Extending a lower bound as orbitals are added: 8 electrons in 6 orbitals of the molecule CH₅NO₂ (SMILES COON) with its O3–N bond stretched to 3.15 Å

The molecule CH₅NO₂ (SMILES COON, with its heavy atoms numbered from the left), with its O3–N bond stretched from 1.40 to 3.15 Å. Bond lengths in Å: O2–O3 1.42. We keep 8 electrons in 6 localized RHF/cc-pVDZ orbitals, and freeze the other 26. Filled in the mean field: 1 = s(O3), 2 = σ(O2–O3), 3 = σ(O3–N), 4 = sp(N). Empty: 5 = σ*(O3–N), 6 = σ*(O2–O3).

Let a_p and b_p remove an up and a down electron from orbital p, and E_pq = a_p†a_q + b_p†b_q. Then H = Σ h_pq E_pq + ½ Σ (pq|rs) (E_pq E_rs − δ_qr E_ps) is defined by these rounded integrals, with h_pq = h_qp and (pq|rs) = (qp|rs) = (rs|pq). Any others are set to zero. That can drop small repulsion integrals, apart from their mean field, which we add to h. With that and the rounding, this H is only a model of the active space. Energies are in millihartree.
h11 = −4280, h22 = −3770, h33 = −3252, h44 = −2675, h55 = −2877, h66 = −3107, h12 = −338, h13 = −75, h14 = −4, h15 = −46, h16 = 76, h23 = −55, h24 = 1, h25 = 20, h26 = 543, h34 = −20, h35 = −557, h45 = 77, h56 = −14
(11|11) = 838, (11|22) = 530, (11|33) = 550, (11|44) = 174, (11|55) = 375, (11|66) = 597, (22|22) = 761, (22|33) = 417, (22|44) = 160, (22|55) = 318, (22|66) = 708, (33|33) = 480, (33|44) = 311, (33|55) = 408, (33|66) = 442, (44|44) = 776, (44|55) = 467, (44|66) = 160, (55|55) = 461, (55|66) = 333, (66|66) = 718
(12|12) = 41, (13|13) = 92, (15|15) = 48, (16|16) = 76, (23|23) = 19, (25|25) = 9, (26|26) = 223, (34|34) = 22, (35|35) = 214, (36|36) = 18, (45|45) = 50, (56|56) = 13
(11|12) = −12, (11|13) = −13, (11|16) = 52, (11|25) = −12, (11|26) = −190, (11|35) = 261, (11|45) = −15, (11|56) = 11, (22|12) = 54, (22|16) = −84, (22|23) = 17, (22|25) = −16, (22|26) = 25, (22|35) = 173, (22|45) = −10, (33|12) = 19, (33|13) = 14, (33|15) = 10, (33|23) = 8, (33|26) = −116, (33|35) = 113, (33|45) = −13, (44|13) = 15, (44|15) = 12, (44|25) = 15, (44|26) = −11, (44|35) = −190, (55|12) = 8, (55|13) = 11, (55|15) = 9, (55|26) = −49, (55|35) = −43, (55|45) = −9, (66|12) = 34, (66|16) = −57, (66|23) = 15, (66|25) = −16, (66|26) = −14, (66|35) = 192, (66|45) = −11
(12|16) = −51, (12|26) = −26, (12|35) = 14, (13|15) = 66, (13|23) = 18, (13|25) = 10, (13|36) = −14, (13|56) = −11, (15|23) = 12, (15|36) = −10, (15|56) = −8, (16|26) = −13, (23|25) = 9, (23|35) = 10, (23|36) = −17, (23|56) = −13, (25|35) = −11, (25|36) = −11, (26|35) = −76, (26|56) = −8, (34|45) = −33, (36|56) = 13

We have numbered the empty orbitals roughly in order of falling occupation, from a preliminary diagonalization of the whole active space. We begin with orbitals 1 to 5, dropping every term of H that has another, and then bring back orbital 6. H, E₀, the operators and the sums over orbitals always refer to the orbitals kept so far.

E₀ is the lowest energy of this finite-basis H for 8 electrons with total spin 0. ⟨H⟩ is linear in the moments γ_pq = ⟨E_pq⟩ and Γ(pq|rs) = ⟨E_pq E_rs⟩ − δ_qr γ_ps, the spin-free one- and two-electron reduced density matrices (RDMs). As H is real, we can take the state to be real, with γ_pq = γ_qp and Γ(pq|rs) = Γ(rs|pq) = Γ(qp|sr). Minimizing ⟨H⟩ over all values of the moments that meet a chosen set of necessary conditions is a semidefinite program, and gives a lower bound (the variational 2-RDM method, or bootstrap).

Our operators are the excitations E_pq, the triplet excitations M_pq = √6 b_p†a_q, the singlet pairs S_pq = b_q a_p + b_p a_q, the triplet pairs T_pq = √6 a_q a_p, the hole pairs S† and T†, and c_p = √2 a_p and c†. The square roots only clear fractions. Averaging a state over all directions of its spin leaves γ and Γ unchanged, so we always do so, for trial states too. Then γ and Γ determine the averages of our operators' products. Normal ordering gives
⟨E_pq†E_rs⟩ = δ_pr γ_qs + Γ(qp|rs)
⟨M_pq†M_rs⟩ = 3δ_pr γ_qs − Γ(qp|rs) − 2Γ(qs|rp)
⟨T_pq†T_rs⟩ = Γ(pr|qs) − Γ(ps|qr)
For holes, add 2δ_pq w_rs + 2δ_rs w_pq − δ_ps w_rq − δ_rq w_ps to each Γ(pq|rs), where w = δ − γ.

The N-representability conditions that we impose are:
- Sum rules, two for the number of electrons and one for the total spin: Σ γ_pp = 8, Σ_r Γ(pq|rr) = 7γ_pq and Σ_r Γ(pr|rq) = −2γ_pq.
- Box bounds: 0 ≤ γ_pp ≤ 2, 0 ≤ Γ(pp|qq) ≤ 4, and any other γ is within ±1 and Γ within ±2.
- ⟨A†A⟩ ≥ 0 for each single operator A above.
- The square O†O has ⟨O†O⟩ ≥ 0 for every real combination O of the operators in a chosen basis, so that their moment matrix ⟨A†B⟩ is positive semidefinite. It has a block for each type of operator, and the constant 1 counts as type E. Complete blocks give the P (S, T), Q (S†, T†) and G (E, M) conditions. With only two holes, as at the start, Q alone would already be exact.

This H is small enough to diagonalize, so we do that first. To make a trial state, we take the main kets of the exact lowest state, and optimize and round their amplitudes. This trial state, which we don't normalize, gives an upper bound. In its kets, pq creates the singlet pair a_p†b_q† + a_q†b_p†, and pp creates a_p†b_p†.
ψ = 50|11 22 33 44⟩ − 32|11 22 44 55⟩ − 11|11 22 35 44⟩ − 2|11 22 34 55⟩ − |13 22 44 55⟩
Its energy is U ≈ −17016.655, and its correlation energy, counted from its first ket, is 138. The orbitals hold 2.00, 2.00, 1.39, 2.00 and 0.61 electrons. By the gap we mean U minus the lower bound, and by a gain or loss a rise or fall of the lower bound. We also solve with complete blocks beforehand, and use that bound and E₀ to judge our progress and decide when to stop.

We start with the operators that come nearest to annihilating ψ, those whose ⟨A†A⟩ in ψ is under 0.7 times its average over all states with this number and spin:
Block E: E12, E13, E14, E15, E21, E23, E24, E25, E41, E42, E43, E45, E55
Block M: all but M31, M32, M34, M35, M51, M52, M53 and M54
Block S: S15, S25, S35, S45, S55
Block S†: all but S33†, S35† and S55†
Block T: T15, T25, T35, T45
Block c: c5
Block c†: c1†, c2†, c4†
The bound is then −19337.

At each step we look for single operators or small groups that would rule out the current minimizer, and shortlist them, mainly by cheap estimates that use ψ. We try each candidate by solving again, and keep the one that raises the bound most per operator. Those that we show or work through are picked afterwards: the winner, and a sample that favours large gains and violations. Choices are made before rounding, and ties or very near ties are broken arbitrarily. Gains, losses and computed bounds follow from the rounded gaps, so a very small gain or loss shows as zero. Moments, matrix entries, weights and other diagnostics are each rounded from unrounded values, so they can disagree in the last digits, or show as zero when small. Numbers are computed in floating point unless they are called proved. Proved bounds are rounded outwards, and the windows between them come from the printed numbers, as do percentages. By the minimizer we mean the optimal moments, taken near their analytic centre if they aren't unique.

In tables, O combines the new operators, and perhaps some already in the basis, so that its square has a negative average at the minimizer.

Steps 1 to 6, showing only what we keep:
step | gap | add | O | ⟨O†O⟩ | in ψ | gain
1 | 2320 | M31 | M31 − 0.7 M15 − 0.7 M25 | −16 | 1.8 | 587
2 | 1733 | E35, E53 | E35 + 0.8 E53 + 0.7 E23 | −6.0 | 0.25 | 576
3 | 1157 | S55† | S44† + S55† | −8.0 | 2.6 | 229
4 | 928 | S35† | S35† − S44† | −8.0 | 0.13 | 400
5 | 528 | S33† | S33† + S44† | −8.0 | 1.1 | 223
6 | 305 | T34†, T45† | T34† + T45† | −3.9 | 0 | 303

With 8 operators added, the gap is 2.033. We stop here, and accept this gap against the 1.991 that complete blocks would leave. We try removing each operator in turn, and drop 24 that add little. We keep these, with a gap of 2.144:
Complete blocks: S†
Block E: E13, E21, E24, E25, E43, E53, E55
Block M: all but M22, M32, M33, M34, M35, M41, M51, M52, M53 and M54
Block T†: T34†, T45†

The sum-of-squares certificate for the conditions that we chose, rounded to rational numbers and verified in exact arithmetic, proves E₀ ≥ −17018.799.

With the trial state, we have proved −17018.799 ≤ E₀ ≤ −17016.654, a window of 2.145, or 1.6% of ψ's correlation energy. Our earlier diagonalization gave E₀ ≈ −17018.646, so the lower bound is off by 0.153 and the upper by 1.992.

Now bring back orbital 6, σ*(O2–O3). That can lower E₀, so the last lower bound need not hold.

As before, we first diagonalize H, solve with complete blocks, and make a trial state:
ψ = 100|11 22 33 44⟩ − 64|11 22 44 55⟩ − 23|11 22 35 44⟩ − 15|11 33 44 66⟩ + 9|11 44 55 66⟩ − 5|11 23 44 56⟩ − 4|11 22 34 55⟩ − 4|11 26 33 44⟩ + 4|11 26 44 55⟩ − 3|11 22 33 55⟩ + 3|11 35 44 66⟩ − 3|12 33 44 66⟩ − 3|22 33 44 66⟩ − 2|11 23 44 55⟩ + 2|12 44 55 66⟩ − 2|13 22 44 55⟩ + 2|15 22 33 44⟩ + 2|22 44 55 66⟩
Its energy is U ≈ −17062.322, and its correlation energy, counted from its first ket, is 183. The orbitals hold 2.00, 1.95, 1.39, 2.00, 0.62 and 0.06 electrons, each rounded separately.

With the basis that we have, the bound is −22828.

The dual solution is a certificate: it writes ⟨H⟩ as the bound plus nonnegative terms, such as weighted squares. A term's slack is its value in ψ, so the slacks add up to the gap and show where the bound, or ψ, falls short. In a tight certificate, an operator's square can therefore have a large weight only if the operator nearly annihilates ψ. A certificate's split into squares isn't unique, so squares that we quote in different places can come from different splits.

No operator in the basis acts on the new orbital yet. So for as long as box bounds account for over 30% of the gap, we try whole classes of operators that do, and keep the class that gains most per operator if it closes at least a fifth of the gap. The gap is 5766.
Slack in each block or other part of the certificate, leaving out any that rounds to zero: box bounds 5251, single operators 143, E 321, M 37, S† 14.
The off-diagonal moments that lower the minimizer's energy most, relative to ψ, are Γ(11|26) = 2 (−0.17 in ψ; coefficient −380 in ⟨H⟩, counting every term with this moment), Γ(35|44) = 1.90 (−0.21 in ψ; coefficient −380 in ⟨H⟩), γ35 = 0.59 (−0.11 in ψ; coefficient −1114 in ⟨H⟩) and Γ(35|66) = −1.45 (0.00 in ψ; coefficient 384 in ⟨H⟩).
add | gain
E16, E26, E36, E46, E56 | 898
E16, E26, E36, E46, E56, E61, E62, E63, E64, E65, E66 | 2902
E61, E62, E63, E64, E65 | 797
M16, M26, M36, M46, M56 | 2647
M16, M26, M36, M46, M56, M61, M62, M63, M64, M65, M66 | 4229
M61, M62, M63, M64, M65 | 2375
S16, S26, S36, S46, S56, S66 | 577
S16†, S26†, S36†, S46†, S56†, S66† | 3816
T16, T26, T36, T46, T56 | 51
T16†, T26†, T36†, T46†, T56† | 114
We keep S16†, S26†, S36†, S46†, S56† and S66†.

The gap is 1950.
Slack by part: box bounds 1693, single operators 12, E 12, M 11, S† 222.
Terms with most slack, taking at most one from each block: 104(2 − Γ(11|26)) has 226; 112(2 + Γ(12|26)) has 225; 118(2 + Γ(26|44)) has 215.
Off the diagonal, the energy is lowered most by Γ(11|26) = 2 (−0.17 in ψ; coefficient −380 in ⟨H⟩), Γ(26|33) = 2.00 (−0.10 in ψ; coefficient −232 in ⟨H⟩) and Γ(16|22) = 2 (0.00 in ψ; coefficient −168 in ⟨H⟩).
add | gain
E16, E26, E36, E46, E56 | 745
E16, E26, E36, E46, E56, E61, E62, E63, E64, E65, E66 | 1335
E61, E62, E63, E64, E65 | 802
M16, M26, M36, M46, M56 | 854
M16, M26, M36, M46, M56, M61, M62, M63, M64, M65, M66 | 1162
M61, M62, M63, M64, M65 | 569
S16, S26, S36, S46, S56, S66 | 12
T16, T26, T36, T46, T56 | 22
T16†, T26†, T36†, T46†, T56† | 23
We keep M16, M26, M36, M46 and M56.

The gap is 1096.
Terms with most slack: 125(2 − Γ(26|35)) has 245; 108(2 − Γ(26|53)) has 219.
Off the diagonal, the energy is lowered most by γ35 = 0.39 (−0.11 in ψ; coefficient −1114 in ⟨H⟩), Γ(26|33) = 2 (−0.10 in ψ; coefficient −232 in ⟨H⟩), Γ(35|44) = 1.07 (−0.21 in ψ; coefficient −380 in ⟨H⟩) and Γ(16|22) = 2 (0.00 in ψ; coefficient −168 in ⟨H⟩).
add | gain
E16, E26, E36, E46, E56 | 433
E16, E26, E36, E46, E56, E61, E62, E63, E64, E65, E66 | 725
E61, E62, E63, E64, E65 | 433
M61, M62, M63, M64, M65 | 277
M61, M62, M63, M64, M65, M66 | 308
S16, S26, S36, S46, S56, S66 | 0
T16, T26, T36, T46, T56 | 0
T16†, T26†, T36†, T46†, T56† | 64
We keep E16, E26, E36, E46 and E56.

The gap is 663.
Slack by part: box bounds 289, single operators 31, E 58, M 33, S† 252.
Terms with most slack: 66(2 − Γ(26|53)) has 135; the square of S22† + 0.95 S66† + 0.34 S11† + 0.33 S26† + … with weight 51 has 133; 60(2 + Γ(23|56)) has 124.
Off the diagonal, the energy is lowered most by Γ(35|44) = 0.88 (−0.21 in ψ; coefficient −380 in ⟨H⟩), Γ(26|33) = 1.36 (−0.10 in ψ; coefficient −232 in ⟨H⟩), Γ(26|53) = 2 (−0.02 in ψ; coefficient −152 in ⟨H⟩) and γ35 = 0.11 (−0.11 in ψ; coefficient −1114 in ⟨H⟩).
add | gain
E61, E62, E63, E64, E65 | 246
E61, E62, E63, E64, E65, E66 | 292
M61, M62, M63, M64, M65 | 140
M61, M62, M63, M64, M65, M66 | 156
S16, S26, S36, S46, S56, S66 | 0
T16, T26, T36, T46, T56 | 0
T16†, T26†, T36†, T46†, T56† | 18
We keep E61, E62, E63, E64 and E65.

If a square averages to −v at the minimizer, forcing it up to zero should raise the bound by about kv²/2, where k is its stiffness. A new operator often gains more than that, since it allows other squares too. One extra solve gives the stiffness of every square: 1/k = gᵀ(∇²Φ)⁻¹g, where g is the gradient of that average with respect to the independent moments, and Φ = −μ Σ log det is the interior-point solver's barrier, summed over the blocks and scalar inequalities, at the central path's point with μ = gap/200.

Step 1. The gap is 417. We try 31 candidates, and show 9.
Off the diagonal, the energy is lowered most by Γ(35|44) = 0.80 (−0.21 in ψ; coefficient −380 in ⟨H⟩), γ35 = 0.08 (−0.11 in ψ; coefficient −1114 in ⟨H⟩) and Γ(35|66) = −0.55 (0.00 in ψ; coefficient 384 in ⟨H⟩).
add | lowest eigenvector of the enlarged matrix | eigenvalue −v | eigenvector's square in ψ | k | kv²/2 | gain
E12 | 0.7 E12 + 0.5 E62 − 0.4 E53 + 0.2 E16 + … | −0.32 | 0.78 | 260 | 13 | 21
E23 | 0.7 E23 + 0.5 E65 + 0.3 E53 + 0.2 E63 + … | −1.3 | 0.49 | 95 | 80 | 87
E35 | 0.6 E35 − 0.6 E26 + 0.4 E53 − 0.2 E62 + … | −1.0 | 0.08 | 400 | 200 | 125
E35, E44 | 0.5 E35 − 0.5 E44 − 0.4 E26 + 0.4 E53 + … | −1.9 | 1.2 | 130 | 235 | 217
E66 | 0.6 E66 − 0.6 E55 + 0.4 E53 − 0.2 E62 + … | −0.65 | 0.73 | 210 | 44 | 46
M32 | 0.5 M32 + 0.4 M56 + 0.3 M42 + 0.3 M55 + … | −0.59 | 0.43 | 16 | 3 | 15
M33 | 0.7 M33 − 0.5 M25 − 0.3 M26 − 0.3 M44 + … | −1.0 | 0.13 | 45 | 23 | 35
T23†, T25†, T36† | 0.7 T36† + 0.6 T25† + 0.4 T23† + … | −2.4 | 1.0 | 39 | 112 | 106
T24† | 0.7 T24† − 0.6 T45† − 0.2 T34† | −1.7 | 0 | 23 | 33 | 29
We keep E35, which moves an electron from σ*(O3–N) to σ(O3–N). To see why E35 and E53 go together, note that E35|11 22 44 55⟩ = E53|11 22 33 44⟩. These kets have amplitudes −64 and 100 in ψ, so they cancel in E35 + 0.64 E53. Its square averages to 0.20 in ψ, against 0.68 for E35 alone. The new certificate has E35 in the square of E26 − 0.56 E35 + 0.53 E21 − 0.5 E53 + …, with weight 98, and its cross terms with E35 supply −110 of the coefficient −152 of Γ(26|53) in ⟨H⟩.

Step 2. The gap is 292.0. We try 29 candidates.
Slack by part: box bounds 13, single operators 22, E 79, M 24, S† 154.
Terms with most slack: the square of S22† + 0.67 S66† + 0.63 S26† + 0.35 S11† + … with weight 66 has 75; the square of E24 − 0.58 E64 + 0.07 E56 − 0.07 E65 + … with weight 82 has 51.
As a check, we then solve for each operator not yet in block E, with these gains: the constant → 6.6; E11 → 9.7; E12 → 6.0; E14 → 0.4; E15 → 3.1; E22 → 12.5; E23 → 50.5; E31 → 0.8; E32 → 27.8; E33 → 39.3; E34 → 5.6; E41 → 0.6; E42 → 1.3; E44 → 92.4; E45 → 2.9; E51 → 0.3; E52 → 1.4; E54 → 27.3; E66 → 38.6.
And for each not yet in block M: M22 → 10.0; M32 → 20.8; M33 → 30.9; M34 → 14.3; M35 → 5.6; M41 → 0.6; M51 → 3.5; M52 → 3.0; M53 → 9.3; M54 → 20.2; M61 → 0.9; M62 → 2.4; M63 → 8.8; M64 → 24.6; M65 → 2.7; M66 → 15.3.
The best of these is also the best of our candidates. We keep E44, which counts the electrons in sp(N). The new certificate has E44 in the square of E26 − 0.58 E35 − 0.49 E53 + 0.37 E44 + …, with weight 82, and its cross terms with E44 supply −65 of the coefficient −380 of Γ(35|44) in ⟨H⟩.

Step 3. The gap is 199.6. We try 29 candidates, and show 7.
add | eigenvector | −v | in ψ | k | kv²/2 | gain
1 | 0.4 E44 + 0.3 E26 + 0.3 E25 − 0.6 + … | −0.53 | 0.24 | 900 | 126 | 120.7
E33 | 0.5 E33 − 0.5 E44 − 0.4 E26 − 0.4 E25 + … | −1.4 | 0.36 | 53 | 52 | 85.7
M33 | 0.7 M33 − 0.5 M26 − 0.4 M25 − 0.2 M44 + … | −0.67 | 0.15 | 43 | 10 | 16.0
M54 | 0.5 M25 + 0.4 M44 − 0.4 M54 + 0.4 M24 + … | −0.63 | 0.75 | 12 | 2.4 | 5.7
T14† | 0.9 T14† + 0.5 T34† + … | −0.30 | 0 | 51 | 2.3 | 3.1
T24† | 0.7 T24† − 0.7 T45† − 0.2 T34† | −1.1 | 0 | 27 | 16 | 16.8
T24†, T36†, T46† | 0.7 T24† − 0.5 T45† − 0.4 T46† − 0.3 T36† + … | −1.8 | 0.13 | 8.8 | 14 | 42.6
We keep the constant.

Step 4. The gap is 78.9. We try 29 candidates, and show 11.
Slack by part: single operators 1, E 28, M 17, S† 33.
(a) The minimizer has Γ(25|56) = 0.27 (0.01 in ψ; coefficient 0 in ⟨H⟩) and Γ(35|55) = 0.29 (0.19 in ψ; coefficient −86 in ⟨H⟩). For A = M55, B = M26 and C = M35,
⟨A†A⟩ = 3γ55 − 3Γ(55|55) = 0.57
⟨A†B⟩ = −2Γ(25|56) − Γ(26|55) = −0.44, ⟨B†B⟩ = 3γ66 − 2Γ(22|66) − Γ(26|62) = 0.52
⟨A†C⟩ = −3Γ(35|55) = −0.87, ⟨B†C⟩ = −2Γ(23|56) − Γ(26|53) = 0.13, ⟨C†C⟩ = 3γ55 − 2Γ(33|55) − Γ(35|53) = 1.85
So O = A + 0.7B + 0.4C has ⟨O†O⟩ = −0.12, against 0.074 in ψ.
Adding M35 would give the enlarged matrix the lowest eigenvalue −0.19, whose eigenvector's square has stiffness 110, which suggests a gain of 2.0. It gains 3.0.
(b) The minimizer has Γ(16|55) = −0.12 (0.00 in ψ; coefficient 0 in ⟨H⟩) and γ55 = 0.75 (0.62 in ψ). For A = E16, B = E55, C = E33 and D = 1,
⟨A†A⟩ = γ66 + Γ(16|61) = 0.06
⟨A†B⟩ = Γ(16|55) = −0.12, ⟨B†B⟩ = γ55 + Γ(55|55) = 1.31
⟨A†C⟩ = Γ(16|33) = −0.04, ⟨B†C⟩ = Γ(33|55) = 0.20, ⟨C†C⟩ = γ33 + Γ(33|33) = 2.46
⟨A†D⟩ = γ16 = 0.028, ⟨B†D⟩ = γ55 = 0.75, ⟨C†D⟩ = γ33 = 1.32, ⟨D†D⟩ = 1
So O = A + 0.7B + 0.6C − 1.2D has ⟨O†O⟩ = −0.25, against 0.018 in ψ.
Adding E33 would give eigenvalue −0.18 and stiffness 320, so we expect 5.2. It gains 47.0.
Gains from other candidates: E12 → 2.5; E22, E33 and E66 → 58.7; E66 → 26.2; M32 → 7.3; M51 → 1.6; M61 → 2.0; M66 → 13.3; S22, S26 and S66 → 30.9; T35† → 0.9.
We keep E33, which counts the electrons in σ(O3–N). The sum E33 + E55 counts the electrons in σ(O3–N) and σ*(O3–N) together, and that number fluctuates much less than its parts: its variance is 0.0058 in ψ, against 0.77 for E33 alone. The new certificate has E33 in the square of E44 + 0.79 E55 + 0.59 E33 − 3.39 + …, with weight 265.

Step 5. The gap is 31.9. We try 29 candidates, and show 12.
Terms with most slack: the square of E26 − 0.49 E35 + 0.47 E44 − 0.85 + … with weight 194 has 5; the square of S22† + 0.76 S11† − 0.46 S25† + 0.39 S26† + … with weight 72 has 5.
(a) The minimizer has γ15 = 0.11 (0.02 in ψ; coefficient −92 in ⟨H⟩). For A = T14† and B = T45†,
⟨A†A⟩ = 6 − 3γ11 − 3γ44 + Γ(11|44) − Γ(14|41) = 0.01
⟨A†B⟩ = 3γ15 + Γ(14|45) − Γ(15|44) = 0.08, ⟨B†B⟩ = 6 − 3γ44 − 3γ55 + Γ(44|55) − Γ(45|54) = 0
So O = A − B has ⟨O†O⟩ = −0.15, against 0 in ψ.
Adding T14† would give eigenvalue −0.087 and stiffness 58, so we expect 0.2. It gains 0.4.
(b) The minimizer has Γ(13|25) = 0.37 (0.00 in ψ; coefficient 20 in ⟨H⟩) and Γ(15|23) = −0.37 (0.00 in ψ; coefficient 24 in ⟨H⟩). For A = T35† and B = T12†,
⟨A†A⟩ = 6 − 3γ33 − 3γ55 + Γ(33|55) − Γ(35|53) = 0
⟨A†B⟩ = Γ(13|25) − Γ(15|23) = 0.74, ⟨B†B⟩ = 6 − 3γ11 − 3γ22 + Γ(11|22) − Γ(12|21) = 0.10
So O = A − 0.9B has ⟨O†O⟩ = −1.3, against 0.01 in ψ.
Adding T12† and T35† would give eigenvalue −0.69 and stiffness 4.7, so we expect 1.1. They gain 1.0, and separately they gain 0.0 and 0.2.
(c) The minimizer has Γ(26|66) = −0.06 (0.01 in ψ; coefficient −28 in ⟨H⟩) and Γ(26|26) = −0.40 (−0.28 in ψ; coefficient 223 in ⟨H⟩). For A = E26, B = E66, C = E62 and D = E35,
⟨A†A⟩ = γ66 + Γ(26|62) = 0.111
⟨A†B⟩ = Γ(26|66) = −0.065, ⟨B†B⟩ = γ66 + Γ(66|66) = 0.190
⟨A†C⟩ = Γ(26|26) = −0.397, ⟨B†C⟩ = γ26 + Γ(26|66) = −0.15, ⟨C†C⟩ = γ22 + Γ(26|62) = 1.92
⟨A†D⟩ = Γ(26|53) = −0.09, ⟨B†D⟩ = Γ(35|66) = −0.06, ⟨C†D⟩ = Γ(26|35) = 0.13, ⟨D†D⟩ = γ55 + Γ(35|53) = 0.67
So O = A + 0.5B + 0.2C + 0.1D has ⟨O†O⟩ = −0.031, against 0.048 in ψ.
Adding E66 would give eigenvalue −0.067 and stiffness 880, so we expect 2.0. It gains 7.6.
Gains from other candidates: E11 → 7.0; E12 → 5.5; E22 → 5.2; E41 → 0.4; E42 → 0.2; M33 → 6.7; M66 → 3.7; S22, S26 and S66 → 4.2; T24† → 1.0.
We keep E66, which counts the electrons in σ*(O2–O3). The new certificate has E66 in the square of E44 + 0.8 E55 − 0.57 E35 − 0.33 E53 − 0.26 E66 − 3.33 + …, with weight 192, and its cross terms with E66 supply 88 of the coefficient 384 of Γ(35|66) in ⟨H⟩.

Steps 6 to 13, showing only what we keep:
step | gap | add | O | ⟨O†O⟩ | in ψ | gain
6 | 24.31 | E11 | E11 + E35 − 0.8 E44 + 0.6 E53 − 0.5 E55 + 0.3 E66 | −0.057 | 0.025 | 4.07
7 | 20.24 | M62 | M26 − 0.4 M36 − 0.2 M62 | −0.10 | 0.042 | 2.44
8 | 17.80 | M33 | M33 + 0.9 M15 + 0.8 M43 + 0.8 M55 | −0.13 | 0.042 | 2.53
9 | 15.27 | E52 | E13 − 0.2 E52 | −0.059 | 0.058 | 1.61
10 | 13.66 | E23 | E23 − 0.5 E56 − 0.4 E65 | −0.065 | 0.086 | 1.66
11 | 12.00 | E12 | E12 − 0.2 E21 + 0.2 E56 − 0.1 E66 + 0.05 E52 | −0.0051 | 0.0041 | 1.33
12 | 10.67 | E32 | E46 + 0.5 E36 − 0.4 E13 + 0.4 E56 − 0.2 E32 | −0.0057 | 0.023 | 0.69
13 | 9.98 | M53 | M26 + 0.5 M55 + 0.2 M53 − 0.2 M62 | −0.045 | 0.035 | 0.65

With 34 operators added, the gap is 9.33. We stop here, and accept this gap against the 5.44 that complete blocks would leave. We try removing each operator in turn, and drop 13 that add little. We keep these, with a gap of 9.89:
Complete blocks: S†
Block E: all but E14, E15, E22, E31, E34, E41, E42, E45, E46, E51, E54 and E64
Block M: M11, M12, M15, M16, M21, M25, M26, M33, M43, M44, M45, M53, M55, M62

The sum-of-squares certificate for the conditions that we chose, rounded to rational numbers and verified in exact arithmetic, proves E₀ ≥ −17072.21. These are some of its main squares:
weight | operator | slack
456 | E44 + 0.81 E55 + 0.6 E33 − 3.84 + … | 1.3
371 | E26 − 0.45 E11 + 0.34 E12 + 1.37 + … | 1.2
175 | E16 + 0.5 E11 − 0.34 E12 − 1.32 + … | 0.6
157 | S11† + 0.28 S22† − 0.23 S26† + 0.21 S35† + … | 0.6
87 | M26 + 0.47 M12 + 0.39 M33 + 0.34 M44 + … | 0.8
The sum E33 + E55 counts the electrons in σ(O3–N) and σ*(O3–N) together, and that number fluctuates much less than its parts: its variance is 0.0058 in ψ, against 0.78 for E55 alone.
Since E26 puts an electron into the nearly full σ(O2–O3), it nearly annihilates ψ, and its square averages to only 0.054 there.
Since E16 puts an electron into the nearly full s(O3), it nearly annihilates ψ, and its square averages to only 0.0033 there.

With the trial state, we have proved −17072.21 ≤ E₀ ≤ −17062.32, a window of 9.89, or 5.4% of ψ's correlation energy. Our earlier diagonalization gave E₀ ≈ −17064.10, so the lower bound is off by 8.11 and the upper by 1.78.

Here is a summary, with the gaps that complete blocks would leave, alone and with the T1 and T2 conditions (⟨O†O + OO†⟩ ≥ 0 for every cubic O):
orbitals | operators kept | gap | with P, Q and G | with T1 and T2 too
5 | 39 | 2.144 | 1.991 | 1.991
6 | 60 | 9.89 | 5.44 | 1.841